A gap from dropping squares of the density: the out-of-plane π electrons of ketene with its C1–H4 and C1–H5 bonds stretched to 1.45 Å

Ketene (C₂H₂O, SMILES C=C=O, with its heavy atoms numbered from the left), with its C1–H4 and C1–H5 bonds stretched from 1.07 to 1.45 Å. Bond lengths in Å: C1–C2 1.29; C2–O 1.16. We keep 4 electrons in 3 localized RHF/def2-SVP orbitals, and freeze the other 18. Filled in the mean field: 1 = p(O), 2 = π(C1–C2). Empty: 3 = π*(C1–C2–O).
H = Σ h_pq E_pq + ½ Σ (pq|rs) (E_pq E_rs − δ_qr E_ps), where E_pq = a†_p↑ a_q↑ + a†_p↓ a_q↓. It is defined by these rounded integrals, in millihartree, with h_pq = h_qp and (pq|rs) = (qp|rs) = (rs|pq). Any others are small, and are set to zero.
h11 = −1839, h22 = −1464, h33 = −1227, h12 = −132, h13 = −46, h23 = 137
(11|11) = 706, (11|22) = 281, (11|33) = 411, (22|22) = 481, (22|33) = 452, (33|33) = 500
(12|12) = 13, (13|13) = 81, (23|23) = 118
(11|12) = 18, (11|13) = 132, (11|23) = −84, (22|12) = −1, (22|13) = −61, (22|23) = 24, (33|12) = 19, (33|13) = −31, (33|23) = −42
(12|13) = −8, (12|23) = −36, (13|23) = −4

The aim is a proved window on the lowest singlet level, with a gap that comes from an operator below H whose levels can be written down. The exact low levels and their states were computed first, by diagonalization. No proof relies on them, but they were used to pose the problem, and help to choose where to start, which bounds to try or keep and when to stop. A ket such as |2ud⟩ is the normalized, spin-adapted configuration with those occupations n1, n2, …, where u and d are single electrons that raise and lower the running spin by ½ (Condon–Shortley phases, creators in orbital order). Numbers are shown rounded, so 0.00 need not be exactly zero, and bounds are rounded outwards. Any number whose inputs aren't all shown comes from unrounded values, and a list of the lowest or largest may stop within a tie.

Setting up
E₁ ≤ E₂ ≤ … are the levels of H on the 6 singlet configurations of 4 electrons.
Measure energies from ⟨220|H|220⟩ = 2h11 + 2h22 + (11|11) + (22|22) + 4(11|22) − 2(12|12) = −2·1839 − 2·1464 + 706 + 481 + 4·281 − 2·13 = −4321. The mean field of |220⟩, F_pq = h_pq + Σ_r n_r [(pq|rr) − ½(pr|rq)], has F11 = −584, F22 = −434, F33 = 300 and F12 = −115, with the rest at most 1 in size.
The lowest diagonal energies:
  |220⟩ at 0
  ⟨2ud|H|2ud⟩ = F33 − F22 − (22|33) + 2(23|23) = 300 + 434 − 452 + 2·118 = 518 (π → π*)
  ⟨u2d|H|u2d⟩ = F33 − F11 − (11|33) + 2(13|13) = 300 + 584 − 411 + 2·81 = 635 (p(O) → π*)
  |202⟩ at 877

A trial state for E₁
Let ψ be the normalized lowest state in a trial space of selected configurations, with the mean μ (an upper bound), the residual r = (H − μ)ψ and the variance σ² = |r|². Select |220⟩. Then μ = 0.0 and σ² = 20500. Adding a configuration f, with residual r and Δ = H_ff − μ, should lower μ by the second-order gain √(Δ²/4 + r²) − Δ/2 ≈ r²/Δ. Each addition cancels its share of σ², but brings new residuals.
Candidates to add:
  |202⟩ (π² → π*²): r = 118, Δ = 877, gain 16, share 68%
  |022⟩ (p(O)² → π*²): r = 81, Δ = 1492, gain 4.4, share 32%
Add both. Then μ = −19.69 and σ² = 840. If the first level is E and the second is at least β > μ, then ⟨(H − E)(H − β)⟩ ≥ 0 gives Temple's bound E ≥ μ − σ²/(β − μ), whose last term is the loss.

Dropping every square
For any occupations ν, put ρ_pp = n_p − ν_p and, for p < q, ρ_pq = E_pq + E_qp. With a and b running over these pairs, H = c + Σ u_a ρ_a + W, where W = ½ Σ (a|b) ρ_a ρ_b and u_pq = h_pq + Σ_r [ν_r (pq|rr) − ½(pr|rq)]. Any part of W with a positive definite matrix is a sum of squares and can be dropped, as in Onsager's argument.
Take ν from |220⟩, so that u_pq = F_pq + ½ Σ_r (ν_r − 1)(pr|rq):
  u11 = −584 + ½(706 + 13 − 81) = −265
  u22 = −434 + ½(13 + 481 − 118) = −246
  u33 = 300 + ½(81 + 118 − 500) = 149.5
  u13 = 0 + ½(132 − 36 + 31) = 63.5
  u23 = 1 + ½(−8 + 24 + 42) = 30
  u12 = −104.5
There W has the mean ½ Σ (pq|pq)⟨ρ_pq²⟩ = 81 + 118 = 199, so c = −199. The matrix (a|b) is positive definite, by an exact check, so W ≥ 0. That leaves the one-electron operator 823 + Σ u_pq E_pq. Rotating the orbitals to diagonalize u turns its diagonal into −369.1, −151.9 and 159.5. The lowest fillings in this sector:
  220, one singlet: 823 − 2·369.15 − 2·151.9 = −219.1
  211, one singlet: −219.08 + 151.89 + 159.54 = 92.35
  121, one singlet: −219.1 + 369.15 + 159.54 = 309.6
So E₁ ≥ −220 and E₂ ≥ 92. With β = 92, E₁ ≥ −19.69 − 840/111.7 = −27.3.

Keeping the Coulomb terms
For a diagonal bound, keep back C = ½κ Σ (pp|qq) ρ_pp ρ_qq − ½η Σ ρ_pp² from W, and borrow ½ε ρ_pq² for each p < q, with ε large enough that the rest is positive definite given Σ ρ_pp = 0. Since ρ_pq is at most m = 2 − |n_p + n_q − 2| in size, H is at least the diagonal B = c + Σ u_pp ρ_pp + C − Σ |u_pq| m − ½ε Σ m². Scan 21 pairs of κ and η. With β for level 2 of B, these rows have the best pair and some others:
  κ = 0 and η = 0: ε = 0, β = −46
  κ = 0.5 and η = 0: ε = 66.5, β = −212
  κ = 0.8 and η = 0: ε = 301.5, β = −905
  κ = 1 and η = 5: ε = 5203, β = −20355
  κ = 1 and η = 10: ε = 2555.5, β = −9785
  κ = 1 and η = 20: ε = 1232, β = −4531
  κ = 1 and η = 40: ε = 570.5, β = −1965
With κ = 0 and η = 0, an exact check allows ε = 0, and B is lowest in this sector for these occupations:
  220, one singlet: −199 + 0 + 0 − 187 + 0 = −386
  121, one singlet: −199 + 414.5 + 0 − 261.5 + 0 = −46
  211, one singlet: −199 + 395.5 + 0 − 228 + 0 = −31.5
So E₁ ≥ −386 and E₂ ≥ −46. With β = −46, which isn't above μ, there's no bound yet.
Keeping squares within bonds was also tried, and gives β = 1 (computed), so it isn't used. Treating the lowest few configurations exactly was also tried, and gives β = 270 in the best try (computed), but the simpler bounds above are kept.

Improving the trial state for E₁
Candidates to add:
  |2ud⟩: r = 0.1296·92 + 0.990·1.4 − 0.052·11 = 12.7, Δ = 538, gain 0.30, share 19%
  |u2d⟩: r = 0.052·231 − 0.13·51 = 5.38, Δ = 655, gain 0.044, share 3%
  |ud2⟩ (p(O) π → π*²): r = 0.1296·102 + 0.052·129 + 0.990·5.66 = 25.5, Δ = 905, gain 0.72, share 77%
Add |2ud⟩ and |ud2⟩, the best two of these for the window. Then μ = −20.844 and σ² = 21.9. So E₁ ≥ −20.8443 − 21.9/113 = −21.039.

Result
So E₁ lies in [−21.039, −20.844], a window of 0.195. Diagonalization gives E₁ = −20.8810 and E₂ = 428 (computed).
Temple's loss with each β, for the states with σ² = 840 and 21.9:
  no squares kept, β = 92: 7.5 and 0.19
  Coulomb terms, β = −46: no bound
  the exact E₂, β = 428: 1.9 and 0.049

A second case: the out-of-plane π electrons of ketene with its C2–O bond stretched to 1.75 Å

Ketene (C₂H₂O, SMILES C=C=O, with its heavy atoms numbered from the left), with its C2–O bond stretched from 1.16 to 1.75 Å. Bond lengths in Å: C1–C2 1.29. We keep 4 electrons in 3 localized RHF/6-31G orbitals, and freeze the other 18. Filled in the mean field: 1 = p(O), 2 = π(C1–C2). Empty: 3 = π*(C1–C2).
Now H has these integrals:
h11 = −1658, h22 = −1364, h33 = −1086, h12 = −40, h13 = −39, h23 = 108
(11|11) = 761, (11|22) = 218, (11|33) = 249, (22|22) = 466, (22|33) = 472, (33|33) = 501
(12|12) = 2, (13|13) = 16, (23|23) = 142
(11|12) = 5, (11|13) = 80, (11|23) = −56, (22|12) = −2, (22|13) = −29, (22|23) = 3, (33|13) = −28, (33|23) = −14
(12|23) = −17, (13|23) = −5

The aim is a proved window on the lowest singlet level, with a gap that comes from an operator below H whose levels can be written down. Again the exact levels and states were used to pose the problem, and help to choose where to start, which bounds to try or keep and when to stop.

Setting up
E₁ ≤ E₂ ≤ … are the levels of H on the 6 singlet configurations of 4 electrons.
Measure energies from ⟨220|H|220⟩ = 2h11 + 2h22 + (11|11) + (22|22) + 4(11|22) − 2(12|12) = −2·1658 − 2·1364 + 761 + 466 + 4·218 − 2·2 = −3949. The mean field of |220⟩ has F11 = −463, F22 = −464, F33 = 198 and F12 = −37, with the rest at most 1 in size.
The lowest diagonal energies:
  |220⟩ at 0
  ⟨u2d|H|u2d⟩ = F33 − F11 − (11|33) + 2(13|13) = 198 + 463 − 249 + 2·16 = 444 (p(O) → π*)
  ⟨2ud|H|2ud⟩ = F33 − F22 − (22|33) + 2(23|23) = 198 + 464 − 472 + 2·142 = 474 (π → π*)
  |202⟩ at 687, |ud2⟩ at 760

A trial state for E₁
Select |220⟩. Then μ = 0.0 and σ² = 20500.
Candidates to add:
  |202⟩ (π² → π*²): r = 142, Δ = 687, gain 28, share 98%
Add it. Then μ = −28.19 and σ² = 500.

Dropping every square
Take ν from |220⟩, so that u_pq = F_pq + ½ Σ_r (ν_r − 1)(pr|rq):
  u11 = −463 + ½(761 + 2 − 16) = −89.5
  u22 = −464 + ½(2 + 466 − 142) = −301
  u33 = 198 + ½(16 + 142 − 501) = 26.5
  u13 = 0 + ½(80 − 17 + 28) = 45.5
  u12 = −33, u23 = 7.5
There W has the mean ½ Σ (pq|pq)⟨ρ_pq²⟩ = 16 + 142 = 158, so c = −158. The rounded matrix (a|b) is positive definite, by an exact check, once 0.5 is added to each (pq|pq) with p < q. As ρ_pq² ≤ 4, this shows that W ≥ −½·0.5·4·3 = −3. That leaves the one-electron operator 620 + Σ u_pq E_pq. Rotating the orbitals to diagonalize u turns its diagonal into −99.6, −306.7 and 42.3. The lowest fillings in this sector:
  220, one singlet: 620 − 2·99.6 − 2·306.66 = −192.5
  121, one singlet: −192.52 + 99.6 + 42.26 = −50.7
  022, one singlet: −192.5 + 2·99.6 + 2·42.26 = 91.2
So E₁ ≥ −193 and E₂ ≥ −51. With β = −51, which isn't above μ, there's no bound yet.

Keeping squares within bonds
To keep more, split the orbitals into pieces, and keep back from W some squares within single pieces. Borrow ½ε ρ_pq² for each pair across pieces, with ε the least whole number that makes the rest positive definite given Σ ρ_pp = 0. For such a pair u ρ_pq − ½ε ρ_pq² ≥ −(|u| + ε) m, where m can be n_p + n_q, 2 or 4 − n_p − n_q, and we take these for ν_p + ν_q below, at and above 2. What remains is a sum of independent pieces, whose levels add.
The pieces are (2,3) and orbital 1. With nothing kept, ε = 1 and level 2 is β = −169, with three electrons in (2,3) and one electron in orbital 1. Each round scans a grid of multiples for each square, and a grid of changes to all of them at once. Each row is the best of one scan.
Changing these multiples of squares, with any others as they were (a negative one is borrowed):
  50(ρ23 − 0.1(ρ33 − ρ22))²: ε = 6, β = −134
  150(ρ22 + ρ33)²: ε = 10, β = −46
  40(ρ23 − 0.1(ρ33 − ρ22))² and 50(ρ22 + ρ33)²: ε = 3, β = −85
Keep 150(ρ22 + ρ33)². Level 2 then has three electrons in (2,3) and one electron in orbital 1.
Changing these multiples of squares:
  50(ρ23 − 0.1(ρ33 − ρ22))²: ε = 12, β = −2
  100(ρ22 + ρ33)²: ε = 5, β = −81
  40(ρ23 − 0.1(ρ33 − ρ22))² and 200(ρ22 + ρ33)²: ε = 19, β = 17
Keep 40(ρ23 − 0.1(ρ33 − ρ22))² and 200(ρ22 + ρ33)². Level 2 then has three electrons in (2,3) and one electron in orbital 1.
Changing these multiples of squares:
  45(ρ23 − 0.1(ρ33 − ρ22))²: ε = 19, β = 22
  150(ρ22 + ρ33)²: ε = 11, β = −9
  45(ρ23 − 0.1(ρ33 − ρ22))² and 225(ρ22 + ρ33)²: ε = 26, β = 26
Keep 45(ρ23 − 0.1(ρ33 − ρ22))² and 225(ρ22 + ρ33)². Level 2 then has three electrons in (2,3) and one electron in orbital 1. Another round finds nothing worth keeping.
Keeping 45(ρ23 − 0.1(ρ33 − ρ22))² + 225(ρ22 + ρ33)², an exact check allows ε = 26. The pairs across pieces take c to −301 and the u_pp to −30.5, −242 and 26.5. Each piece's levels, for 0, 1, 2, … electrons:
  (2,3): 1386; 512, 785; singlets 75, 447, 652 and triplet 270; 297, 569; 955
  orbital 1: 61; 30.5; 0
The lowest sums that can be a singlet:
  nothing excited: −301 + 75.5 + 0 = −225.5
  three electrons in (2,3) and one electron in orbital 1: −301 + 296.5 + 30.5 = 26.0
  the second singlet of (2,3): −301 + 446.6 + 0 = 145.6
So E₁ ≥ −226 and E₂ ≥ 26. With β = 26, E₁ ≥ −28.19 − 500/54.2 = −37.5.
Keeping the Coulomb terms was also tried, and gives β = −29 in the best try (computed), so it isn't used. Treating the lowest few configurations exactly was also tried, and gives β = 338 in the best try (computed), but the simpler bounds above are kept.

Improving the trial state for E₁
Candidates to add:
  |2ud⟩: r = 0.1947·25.46 − 0.981·1.41 = 3.57, Δ = 502, gain 0.025, share 3%
  |u2d⟩: r = −0.195·24 = −4.68, Δ = 472, gain 0.046, share 4%
  |ud2⟩ (p(O) π → π*²): r = 0.195·42 + 0.981·7.1 = 15.2, Δ = 788, gain 0.29, share 46%
  |022⟩ (p(O)² → π*²): r = 0.981·16 − 0.19·2 = 15.3, Δ = 1648, gain 0.14, share 47%
Add |ud2⟩ and |022⟩, the best two of these for the window. Then μ = −28.649 and σ² = 21.3. So E₁ ≥ −28.649 − 21.26/54.6 = −29.039.

Result
So E₁ lies in [−29.039, −28.649], a window of 0.39. Diagonalization gives E₁ = −28.6950 and E₂ = 406 (computed).
Temple's loss with each β, for the states with σ² = 500 and 21.3:
  no squares kept, β = −51: no bound
  squares within bonds, β = 26: 9.2 and 0.39
  the exact E₂, β = 406: 1.2 and 0.049